Rydberg blockade on a 34-site patch of the kagome lattice, at detuning Δ = −1

34 atoms sit on a triangular grid of spacing 1 (dots are empty):
 .   .   .   .   .   1
   .   .   .   .   2   .
 3   4   5   6   7   8
   .   9   .  10   .  11
 .  12  13  14  15  16
   .   .  17   .  18   .
 .  19  20  21  22  23
   .  24   .  25   .  26
27  28  29  30  31  32
   .   .   .   .  33   .
 .   .   .   .   .  34
A radius of 1.9 blockades 95 pairs. No such pair may be doubly excited. In units of half the Rabi frequency, H = −Σ σˣᵢ − Δk on the allowed configurations, where k counts excited atoms and Δ = −1. Bound the lowest energy E₀.

Bounds, including those on Hψ/ψ, ⟨k⟩ and the cliques' levels, are rounded outwards (lower ones down, upper ones up). Widths come from the printed bounds.

Keeping the blockade only inside the cliques {1,2,8}, {3,4,9}, {5,10,13}, {6,14}, {7,11,15}, {12,19}, {16,18,23}, {17,20,21}, {22,26,31}, {24,27,28}, {25,29,30}, {32,33,34} enlarges the space, which can only lower the energy. Each clique is then a superatom whose drive grows as √size, with lowest level −(−1 + √(1 + 4×3))/2 > −1.303 and −(−1 + √(1 + 4×2))/2 = −1, so E₀ ≥ −10×1.303 − 2×1 = −15.03.

Off-diagonal elements are ≤ 0, so E₀ ≥ min Hψ/ψ for any ψ > 0 (Barta). The N(k) configurations with k excitations leave at most F(k) atoms free to be excited. Take ψ = 0.45ᵏ. Then Hψ/ψ (last column) is lowest for an excited set that leaves the most free:
k | N | such a set | its free atoms | F | −k/0.45 + k − 0.45F ≥
0 | 1 | {} | {1…34} | 34 | −15.3
1 | 34 | {1} | {3…7,9…34} | 31 | −15.18
2 | 466 | {1,3} | {5,6,7,10…34} | 28 | −15.05
3 | 3372 | {1,3,27} | {5,6,7,10…23,25,26,29…34} | 25 | −14.92
4 | 14,204 | {1,3,27,34} | {5,6,7,10…23,25,26,29,30,31} | 22 | −14.79
5 | 36,364 | {1,3,5,7,12} | {14,16,18,20…34} | 18 | −14.22
6 | 57,712 | {1,3,5,7,12,14} | {16,20,22…34} | 15 | −14.09
7 | 57,194 | {1,3,5,7,12,14,16} | {20,22,24…34} | 13 | −14.41
8 | 35,166 | {1,3,5,7,12,14,16,27} | {20,22,25,26,29…34} | 10 | −14.28
9 | 13,036 | {1,3,5,7,12,14,16,20,27} | {22,26,30…34} | 7 | −14.15
10 | 2725 | {1,3,5,7,12,14,16,20,22,27} | {30,32,33,34} | 4 | −14.03
11 | 284 | {1,3,5,7,12,14,16,20,22,27,30} | {32,34} | 2 | −14.35
12 | 12 | {1,3,5,7,12,14,16,20,22,27,30,32} | {} | 0 | −14.67
So this ψ gives E₀ ≥ −15.30. From above, ψ = 0.35ᵏ weights the rows by N×0.1225ᵏ, mostly k = 0 (4.4%), k = 1 (18.3%), k = 2 (30.7%), k = 3 (27.2%), k = 4 (14.0%) and k = 5 (4.4%). The unrounded weights give ⟨k⟩ ≥ 2.4543, so E₀ ≤ −(−1 + 2/0.35)⟨k⟩ ≤ −11.57.

Now let ψ be any function of k. Barta gives E₀ ≥ −14.64 if every ratio r(k) = ψ(k+1)/ψ(k) has F(k)r(k) ≤ 14.64 + k − k/r(k−1). Rounding each down:
  r(0) = 14.64/34 → 0.4305
  r(1) = (14.64 + 1 − 1/0.4305)/31 → 0.4295
  r(2) = (14.64 + 2 − 2/0.4295)/28 → 0.4279
  r(3) = (14.64 + 3 − 3/0.4279)/25 → 0.4251
  r(4) = (14.64 + 4 − 4/0.4251)/22 → 0.4195
  r(5) = (14.64 + 5 − 5/0.4195)/18 → 0.4289
  r(6) = (14.64 + 6 − 6/0.4289)/15 → 0.4433
  r(7) = (14.64 + 7 − 7/0.4433)/13 → 0.4499
  r(8) = (14.64 + 8 − 8/0.4499)/10 → 0.4858
  r(9) = (14.64 + 9 − 9/0.4858)/7 → 0.7305
  r(10) = (14.64 + 10 − 10/0.7305)/4 → 2.7376
  r(11) = (14.64 + 11 − 11/2.7376)/2 → 10.8109
and finally 14.64 + 12 − 12/10.8109 ≈ 26 ≥ 0. This is a tridiagonal eigenproblem with squared off-diagonals (k+1)F(k) = 34, 62, 84, 100, 110, 108, 105, 104, 90, 70, 44, 24. Rayleigh's upper bound replaces F(k) by its mean (k+1)N(k+1)/N(k), giving 34, 2²×466/34 ≈ 54.8, 3²×3372/466 ≈ 65.1, 4²×14204/3372 ≈ 67.4, 5²×36364/14204 ≈ 64.0, 6²×57712/36364 ≈ 57.1, 7²×57194/57712 ≈ 48.6, 8²×35166/57194 ≈ 39.4, 9²×13036/35166 ≈ 30.0, 10²×2725/13036 ≈ 20.9, 11²×284/2725 ≈ 12.6, 12²×12/284 ≈ 6.08.

Barta's and Rayleigh's bounds, each optimized separately, with parameters counted after symmetry and widths relative to the 11.8153 that driving provably gains:
  ψ(k), from the two tridiagonal eigenvalues (12 parameters): [−14.6318, −11.5986], 26%
  a factor per excited atom (18 parameters, 0.8 s): [−14.7881, −11.7796], 25%
  × a function of k (29 parameters, 2 s): [−13.5671, −11.7850], 15%
  × a factor per free atom (45 parameters, 5 s): [−12.0740, −11.8136], 2.2%
  eigenvector (all 220,570 configurations, 1 s): [−11.8154, −11.8153]

Elsewhere ψ(k) gives [−7.32, −6.54] at Δ = −4, [−19.38, −14.76] at Δ = 0, [−34.04, −27.44] at Δ = 2 and [−241.20, −240.30] at Δ = 20. For large Δ the ends approach −12Δ − 24/Δ and −12Δ − 6.08/Δ.